Consistent marginals for the spin-1 Heisenberg J₁–J₂ chain

Each site n ∈ ℤ has a spin Sₙ of length 1 (ħ = 1), and

H = Σₙ [Sₙ·Sₙ₊₁ + 1.5 Sₙ·Sₙ₊₂].

Bound the ground-state energy per site, e, by requiring a cluster's density matrix to look translation invariant.

Gaps and percentages come from the printed, rounded numbers, unless stated otherwise.

On S₁…S₅, sharing each term equally among its copies gives

K = (1/4) (S₁·S₂ + S₂·S₃ + S₃·S₄ + S₄·S₅) + (1/2) (S₁·S₃ + S₂·S₄ + S₃·S₅),

whose translates add up to H. The lowest sectors of K begin at −2.477 for total spin 0 (6 multiplets), −2.583 for 1 (15) and −2.007 for 2 (15). So e ≥ −2.583 (bounds are verified and rounded outwards). Averaged over translations, the true state has the same reduced density matrix (marginal) on S₁…S₄ and S₂…S₅, and minimizing ⟨K⟩ under that condition raises the bound to −2.330. To see what matters, each row below requires one more operator to have the same mean on all its copies in the cluster. Each was picked for its gain and simplicity, from up to 13 tried at that step.

operator | copies' means in the previous optimal density matrix | e ≥ | part of the full gain so far | lost if only this row is dropped (from unrounded values)
Sₙ·Sₙ₊₂ | −1.45, −1.92, −1.45 | −2.467 | 46% | 66%
Sₙ·Sₙ₊₁ | −1.08, 0.27, 0.27, −1.08 | −2.344 | 94% | 22%
(Sₙ·Sₙ₊₁)² | 1.25, 1.35, 1.35, 1.25 | −2.334 | 98% | 4%

The multipliers of these conditions add terms that cancel between translates. Rounded, they give the certificate

K′ = 0.16 S₁·S₂ + 0.34 S₂·S₃ + 0.34 S₃·S₄ + 0.16 S₄·S₅ + 0.74 S₁·S₃ + 0.02 S₂·S₄ + 0.74 S₃·S₅ − 0.06 (S₁·S₂)² + 0.06 (S₂·S₃)² + 0.06 (S₃·S₄)² − 0.06 (S₄·S₅)².

The lowest sectors of K′ begin at −2.333 for total spin 1, −2.3375 for 2 and −2.332 for 3. So e ≥ −2.338. The last row's −2.334 uses the multipliers before rounding, and the full −2.330 uses all the conditions, in separate certificates.

Matrix-product states of bond dimension χ give e ≤ −1.798 (χ = 2), −2.069 (χ = 4), −2.100 (χ = 8), −2.143 (χ = 16) and −2.170 (χ = 32). The best product state found has −1.583, so the correlation energy is about 0.587. The table's three lower bounds impose no condition, equal means for the terms of H, and equal marginals. The gap from the third to −2.170 is given relative to the correlation energy.

cluster | states | no condition | terms of H | marginals | gap | time
S₁S₂S₃ | 27 | −3 | −3 | −3 | 141% | 0.3 s
S₁…S₄ | 81 | −3.133 | −3 | −3 | 141% | 0.05 s
S₁…S₅ | 243 | −2.583 | −2.344 | −2.330 | 27% | 0.08 s
S₁…S₆ | 729 | −2.576 | −2.329 | −2.318 | 25% | 0.2 s
S₁…S₇ | 2187 | −2.450 | −2.308 | −2.300 | 22% | 2 s

Hence −2.300 ≤ e ≤ −2.170. The lower bound comes from the marginals on S₁…S₇, by a separate certificate that is not printed. On S₁…S₇, operators outside H close 6% of the gap left at −2.308.

uncertified mean | optimum on 5 spins | on 7 | trial state
Sₙ·Sₙ₊₁ | −0.184 | −0.290 | −0.161
Sₙ·Sₙ₊₂ | −1.430 | −1.339 | −1.339
(Sₙ·Sₙ₊₁)² | 1.368 | 1.348 | 1.396

The optimum has entropy 3.34 bits on S₁…S₅ but 3.64 on S₁…S₄, a drop that no translation-invariant state can have. On S₁…S₇ the drop is 1.6 bits.

With coefficient g on O = Sₙ·Sₙ₊₂, equal marginals within S₁…S₆ and freshly optimized trial states with χ ≤ 16 give:

g | e ≥ | e ≤ | product state | gap | ⟨O⟩ at the optimum | in the trial state
0.375 | −1.1735 | −1.1719 | −0.7083 | 0.35% | 0.370 | 0.391
0.75 | −1.319 | −1.236 | −0.917 | 26% | −0.947 | −0.790
1.5 | −2.318 | −2.143 | −1.583 | 31% | −1.433 | −1.323
2.25 | −3.415 | −3.152 | −2.306 | 31% | −1.479 | −1.360
3 | −4.528 | −4.180 | −3.042 | 31% | −1.489 | −1.375